Young-diagram inequalities for an SU(4) strip with four sites, one pentagon and one pendant site per cell

For each n ∈ ℤ, the sites aₙ, bₙ, cₙ and dₙ have four states (colours), P swaps two sites, and

H = Σₙ [2 [P(aₙ, bₙ) + P(aₙ, dₙ) + P(bₙ, aₙ₊₁)] + P(bₙ, cₙ) + P(dₙ, bₙ₊₁)].

Bound the ground-state energy per cell, e, in exact rationals.

Bounds are rounded outwards (lower ones down, upper ones up), but values after ≈ are rounded to the nearest. The gap and percentages come from the printed bounds.

Averaged over n, let x = ⟨P(aₙ, bₙ)⟩, y = ⟨P(aₙ, dₙ)⟩, z = ⟨P(bₙ, cₙ)⟩, u = ⟨P(bₙ, aₙ₊₁)⟩ and v = ⟨P(dₙ, bₙ₊₁)⟩, so that e = 2x + 2y + z + 2u + v. A block here is two groups of sites, with one coupling inside each and one between them. The sum P(A) of all swaps in a group equals Σ(column − row) over the boxes of its Young diagram, which has at most four rows and is written by row lengths. The swaps across are P(A; B) = P(A ∪ B) − P(A) − P(B), and α⊗β → γ gives the diagrams of A, B and A ∪ B. A block's lowest level is a linear inequality on the means, and a linear program combines these.

Single bonds give x ≥ −1, y ≥ −1, z ≥ −1, u ≥ −1 and v ≥ −1, so e ≥ −2 − 2 − 1 − 2 − 1 = −8. Such blocks of three or four gain nothing in x, y, z, u and v alone.

Blocks of five sites:
- P(d₁, a₂, c₂, a₃; b₂) is least for [211]⊗[1] → [2111], at −5 + 2 = −3, so x + z + u + v ≥ −3 (the last optimum had −4).
Then e = x + (x + z + u + v) + 2y + u ≥ −1 − 3 − 2 − 1 = −7. An optimal point is x = −1, y = −1, z = −1, u = −1, v = 0. Such blocks of six gain nothing in x, y, z, u and v alone.

Bring in the uncoupled p = ⟨P(bₙ, dₙ)⟩, which must cancel in the end:
- 2P(b₁, d₁; a₁) − P(b₁, d₁) is least for [11]⊗[1] → [111], at 2(−3 + 1) − (−1) = −3, tied with [2]⊗[1] → [21], so 2x + 2y − p ≥ −3.
- P(d₁, a₂, c₂, d₂, a₃; b₂) is least for [221]⊗[1] → [2211], at −5 + 2 = −3, tied with [311]⊗[1] → [3111], so x + z + u + v + p ≥ −3.
Then e = (1/2)(2x + 2y − p) + (1/2)(x + z + u + v) + (1/2)(x + z + u + v + p) + y + u ≥ −3/2 − 3/2 − 3/2 − 1 − 1 = −13/2 = −6.5. An optimal point is x = −1/2, y = −1, z = −1, u = −1, v = −1/2, p = 0.

Bring in the uncoupled q = ⟨P(bₙ, bₙ₊₁)⟩ and r = ⟨P(bₙ, dₙ₊₁)⟩, which must cancel in the end:
- 3P(b₁, b₂, d₂; a₂) − P(b₁, b₂, d₂) is least for [111]⊗[1] → [1111], at 3(−6 + 3) − (−3) = −6, tied with [21]⊗[1] → [211] and [3]⊗[1] → [31], so 3x + 3y + 3u − p − q − r ≥ −6.
- P(d₁, a₂, c₂, a₃, b₃; b₂) is least for [221]⊗[1] → [2211], at −5 + 2 = −3, tied with [311]⊗[1] → [3111], so x + z + u + v + q ≥ −3.
- P(b₁, d₂) is ±1, so r ≥ −1.
Then e = (1/3)(3x + 3y + 3u − p − q − r) + (1/3)(x + z + u + v) + (1/3)(x + z + u + v + p) + (1/3)(x + z + u + v + q) + y + (1/3)r ≥ −2 − 1 − 1 − 1 − 1 − 1/3 = −19/3 ≈ −6.3333. An optimal point is x = −1/3, y = −1, z = −1, u = −1, v = −2/3, p = 0, q = 0, r = −1.

All two-group blocks of up to six among seven consecutive sites (ordered a₁, b₁, c₁, d₁, a₂, …), with 24 unknowns, give e ≥ −6.3233 from 21 inequalities, a separate certificate that is not printed. The uncoupled p, q and r were picked with hindsight, by trying subsets of the means in this program's certificate.

From above, take products of antisymmetrized blocks. A swap is −1 inside one, and between blocks its mean is the chance of equal colours. Periods of 1, 2 and 3 cells were searched.
- Single sites, repeated every cell: give colour 1 to a₁, c₁, colour 2 to b₁ and colour 3 to d₁. Then x = 0, y = 0, z = 0, u = 0 and v = 0, so e ≤ 0.
- Pairs, repeated every cell: antisymmetrize a₁d₁ in colours {1, 2} and b₁c₁ in colours {3, 4}. Then x = 0, y = −1, z = −1, u = 0 and v = 0, so e ≤ −3.
- Up to four sites, repeated every cell: antisymmetrize a₁b₁c₁d₁ in a singlet. Then x = −1, y = −1, z = −1, u = 1/4 and v = 1/4, so e ≤ −17/4 = −4.25.

Numerically, weighted clusters of 8 sites certify e ≥ −5.931 (1 s for the best cluster tried), and a matrix-product state of bond dimension 32 certifies e ≤ −4.950 (4 s). The gap between the rational bounds −6.3233 (from all two-group blocks) and −17/4 is 2.07, about 30% of the best upper bound's depth below the infinite-temperature energy of 2.

The matrix-product state has x = −0.755, y = −0.908, z = −0.936, u = −0.296, v = −0.096, p = −0.699, q = 0.394 and r = 0.065 (uncertified).

With coupling J on the z and v bonds, e = 2x + 2y + Jz + 2u + Jv. Leaving out the uncoupled pairs, the inequalities above give:

J | optimal x, y, z, u, v | e ≥
0 to 2 | −1, −1, −1, −1, 0 | −6 − J
2 to 8 | −1, −1, −1, 0, −1 | −4 − 2J